Bounds on the spin states of a linear bridge between formally t₂g² and t₂g⁵ ions

The cluster has eight orbitals and 11 electrons, with model parameters in eV:
- ion A: orbitals xz, yz and xy at ε = −8, with xz and yz raised by 0.3; U = 8, J = 1
- ligand L: orbitals x and y at ε = 0; no interaction
- ion B: orbitals xz, yz and xy at ε = −28, with yz raised by 0.3; U = 8, J = 1
Each atom has Σ εᵢnᵢ + U Σ nᵢ↑nᵢ↓, plus Kanamori's (U − 5J/2)nᵢnⱼ − 2J Sᵢ·Sⱼ + J(c†ᵢ↑c†ᵢ↓cⱼ↓cⱼ↑ + h.c.) for each pair of its orbitals. The hopping −t Σσ (c†ᵢσ cⱼσ + h.c.) has t = 0.7 for A(xz)–L(x), A(yz)–L(y), B(xz)–L(x) and B(yz)–L(y).

E(S) is this finite model's lowest energy with total spin S, measured from −90.4 eV, the rounded minimum without hopping. Which spin is lowest, and how much of the Hilbert space does a proof need?

Bounds are rounded outwards (lower ones down, upper ones up, after a tiny safety margin that can shift even round values). Unless stated otherwise, differences and percentages come from the printed numbers.

Write n(s) for an atom with n electrons and spin s. The atomic multiplets used below are
- A: 1(1/2) at −8; 2(1) at −10.7; 2(0) at −8.7; 3(3/2) at −8.4; 3(1/2) at −5.4 and −3.4
- L: 0 for any filling
- B: 4(1) at −76.7; 5(1/2) at −79.7 and −79.4; 6(0) at −77.4

Sort the states of spin S into classes by the multiplet on each atom. If a state's parts have lengths xₖ, then ⟨H⟩ ≥ Σ fₖxₖ² − 2Σ τₖₗxₖxₗ, where fₖ is class k's atomic energy and τₖₗ, for l < k, is the norm of the hopping between two classes. So this comparison matrix's lowest eigenvalue bounds E(S) from below. H also conserves the parity of the electron count in each of {A(xz), L(x), B(xz)}, {A(yz), L(y), B(yz)}, A(xy) and B(xy), so each parity sector can have its own matrix, and E(S) is at least the least of their bounds. Numerically a lowest state lies in (even, even, odd, even) for S = 1/2 and 3/2. There the matrix has 71 classes for S = 1/2 and 41 classes for S = 3/2, of which the table lists the main ones.

class | A L B | f | τ to earlier rows, S = 1/2 | τ to earlier rows, S = 3/2 | x² at the bound, S = 1/2 | true weight
1 | 2(1) 4(0) 5(1/2) | 0 | – | – | 0.539 | 0.763
2 | 2(1) 4(0) 5(1/2) | 0.3 | – | – | 0.169 | 0.025
3 | 2(0) 4(0) 5(1/2) | 2 | – | no such state | 0.006 | 0.00003
4 | 2(1) 3(1/2) 6(0) | 2.3 | 0.700 to 1, 0.700 to 2 | 0.700 to 1, 0.700 to 2 | 0.137 | 0.083
5 | 3(3/2) 3(1/2) 5(1/2) | 2.3 | 0.808 to 1 | 0.808 to 1 | 0.059 | 0.083
6 | 3(3/2) 3(1/2) 5(1/2) | 2.6 | 0.808 to 2 | 0.808 to 2 | 0.020 | 0.006
7 | 3(3/2) 2(0) 6(0) | 4.6 | no such state | 0.700 to 4, 0.700 to 5, 0.700 to 6 | – | –
8 | 3(3/2) 2(1) 6(0) | 4.6 | 1.14 to 4, 0.700 to 5, 0.700 to 6 | 0.904 to 4, 0.700 to 5, 0.700 to 6 | 0.017 | 0.012
9 | 1(1/2) 4(0) 6(0) | 5 | 1.21 to 4 | no such state | 0.007 | 0.003
10 | 3(1/2) 3(1/2) 5(1/2) | 5.3 | 0.756 to 1, 1.11 to 3 | 0.756 to 1 | 0.018 | 0.015
11 | 3(3/2) 4(0) 4(1) | 5.3 | 0.700 to 5, 0.700 to 6 | 0.700 to 5, 0.700 to 6 | 0.002 | 0.002
12 | 3(1/2) 3(1/2) 5(1/2) | 5.6 | 0.756 to 2 | 0.756 to 2 | 0.007 | 0.0005
13 | 3(1/2) 3(1/2) 5(1/2) | 7.3 | 0.495 to 1, 0.495 to 3 | 0.495 to 1 | 0.003 | 0.003
14 | 3(1/2) 2(0) 6(0) | 7.6 | 0.857 to 4, 0.990 to 10, 0.990 to 12 | no such state | 0.005 | 0.002
the rest | … | … | … | … | 0.011 | 0.002

With their entries unrounded, the whole matrices' lowest eigenvalues are at least −0.799 and −0.758. Next, keep all states below a cut in f. Alone they give an upper bound. Keeping their coupling to the rest, whose own block is replaced by floors from its comparison matrix, gives a lower bound. For S = 1/2 the cuts keep 9, 36, 116, 201 and 303 of 1008 states. The last row is a verified diagonalization, and the others took 7.0 s in all.

method | E(1/2) | E(3/2)
classes by charge alone | ≥ −1.014 | ≥ −0.781
classes by multiplet | ≥ −0.812 | ≥ −0.827
classes by multiplet and parity | ≥ −0.799 | ≥ −0.758
cut at 1 eV | [−0.799, 0.001] | [−0.758, 0.001]
cut at 3 eV | [−0.743, −0.420] | [−0.623, −0.420]
cut at 6 eV | [−0.649, −0.563] | [−0.601, −0.541]
cut at 10 eV | [−0.630, −0.608] | [−0.593, −0.574]
cut at 16 eV | [−0.625, −0.620] | [−0.588, −0.585]
all states | [−0.6237, −0.6236] | [−0.5872, −0.5871]

For S = 1/2 the multiplet bound in the sector shown misses the last row's upper end by 0.1754 eV, or 28% of |E(1/2)|, which measures the gain from hopping. Making the true state's couplings between classes all negative accounts for 0.1% of the unrounded slack; that part is interference around loops of classes. Finer classes needn't help: for S = 3/2, splitting the charge classes by multiplet lowers the bound. The ground state is a doublet, as the same diagonalization puts the spins not shown at or above 1.75 eV, and the quartet is 36.4 to 36.6 meV higher. Given its upper bound, the rows down to the cut at 3 eV already exclude the other spin shown.

With every hopping scaled, the bound by multiplet and parity and a Lanczos vector give these brackets.

factor | E(1/2) | E(3/2) | width/|E(1/2)|
0.25 | [−0.04069, −0.03977] | [−0.04056, −0.03965] | 2.3%
0.5 | [−0.173, −0.157] | [−0.171, −0.155] | 10%
1.5 | [−1.906, −1.421] | [−1.732, −1.224] | 34%
2 | [−3.367, −2.491] | [−2.946, −2.011] | 35%